One qubit and one mode with anisotropic coupling

With Pauli matrices X, Y, Z and an untruncated oscillator a, in units of a's quantum,
H = 0.5Z + a†a + [(0.8X − 0.4iY)a† + h.c.].
Bound the ground energy E from below, by sums of squares and by constraints on the ground state's moments.

Bounds are rounded outwards (lower ones down, upper ones up). Gaps and percentages come from the printed numbers, unless stated otherwise.

H is real and commutes with Z(−1)^(a†a). A Ritz state with up to 10 quanta gives E ≤ −0.7870038, which is S ≈ 0.287 below the uncoupled level at −0.500. Dropping the square A†A with A = 0.8X − 0.4iY + a leaves −0.8 − 0.14Z, so E ≥ −0.9400, a gap of 0.53 S.

Any other squares A†A may be dropped too, if what remains acts on the qubit alone. Letting A combine a, a† and qubit operators of the same symmetry gives −0.8493, closing 59% of that gap. Further terms in A, the best pair first:
Za and Za†: −0.7935, 96% closed.

Rounded, such a certificate is H = R + Σ Qᵢⱼvᵢ†vⱼ, with Q positive semidefinite and given by its lower triangle:
v = (X, iY, a, a†, Za, Za†),
Q = [0.374; −0.225, 0.374; 0.373, −0.173, 0.474; 0.027, 0.027, 0, 0.026; −0.173, 0.373, −0.025, 0, 0.474; 0.027, 0.027, 0, 0.025, 0, 0.026].
Expanding reproduces H's terms with oscillators, here up to adjoints:
Xa: 0.373 + 0.027 + 0.373 + 0.027 = 0.8
iYa: 0.173 + 0.027 + 0.173 + 0.027 = 0.4
a†a: 0.474 + 0.026 + 0.474 + 0.026 = 1
Za†a: −2·0.025 + 2·0.025 = 0
What remains is R = −0.8, so E ≥ −0.8. This short version closes 92% of the first gap.

Allowing every A that is linear in the oscillator is the same as minimizing ⟨H⟩ over moments of degree 2 with all ⟨A†A⟩ ≥ 0, and gives −0.7935. An eigenstate also has ⟨[H, O]⟩ = 0, which that optimum violates. For example, with shares from unrounded bounds:
[H, Xa] = −0.8 − 0.4Z − Xa + iYa + 0.8(Za² − Za†a) has the mean 0.043. Imposed alone, it closes 9.8% of what is left.
[H, iYa] = −0.4 − 0.8Z + Xa − iYa − 1.6(Za² + Za†a) has the mean −0.043. Imposed alone, it closes 2.0% of what is left.
A ground state has ⟨O†[H, O]⟩ ≥ 0 as well, since O cannot lower its energy. One case limits the fourth moment:
O = a²: ⟨1.6Xa†²a − 0.8iYa†²a + 2a†²a²⟩ ≤ 0.

In the table O runs over the products whose commutator fits the degree, and ⟨Oᵢ†[H, Oⱼ]⟩ is a positive matrix.
constraints | moments | lower bound | gap/S | time
degree 2: squares | 7 | −0.7935 | 0.023 | 10 ms
and [H, O] | 7 | −0.7928 | 0.020 | 10 ms
and O†[H, O] | 7 | −0.7928 | 0.020 | 20 ms
degree 4: squares alone | 17 | −0.7935 | 0.023 | 30 ms
and O†[H, O] for O = a² | 17 | −0.78717 | 5.8e-4 | 20 ms
and [H, O] | 17 | −0.78714 | 4.7e-4 | 20 ms
and O†[H, O] | 17 | −0.7870117 | 2.8e-5 | 30 ms
Squares of degree 4 alone gain nothing, as their quartic terms cannot cancel. The solver's residuals are bounded with the ground state's ‖aᵏψ‖ ≤ 1.2ᵏ, which follows from taking those powers for O. Maximizing ⟨H⟩ under the last row's constraints gives E ≤ −0.7771 with no trial state.

With ⟨H⟩ held below the Ritz bound, the sixth row encloses these moments of the equal mixture of ground states:
moment | first row's optimum (uncertified) | proved
⟨Z⟩ | within 1e-4 of 0 | [−0.041, −0.038]
⟨Xa⟩ | −0.768 | [−0.7372, −0.7367]
⟨iYa⟩ | −0.325 | [−0.3009, −0.2999]
⟨a²⟩ | 0.485 | [0.4692, 0.4696]
⟨a†a⟩ | 0.696 | [0.6518, 0.6527]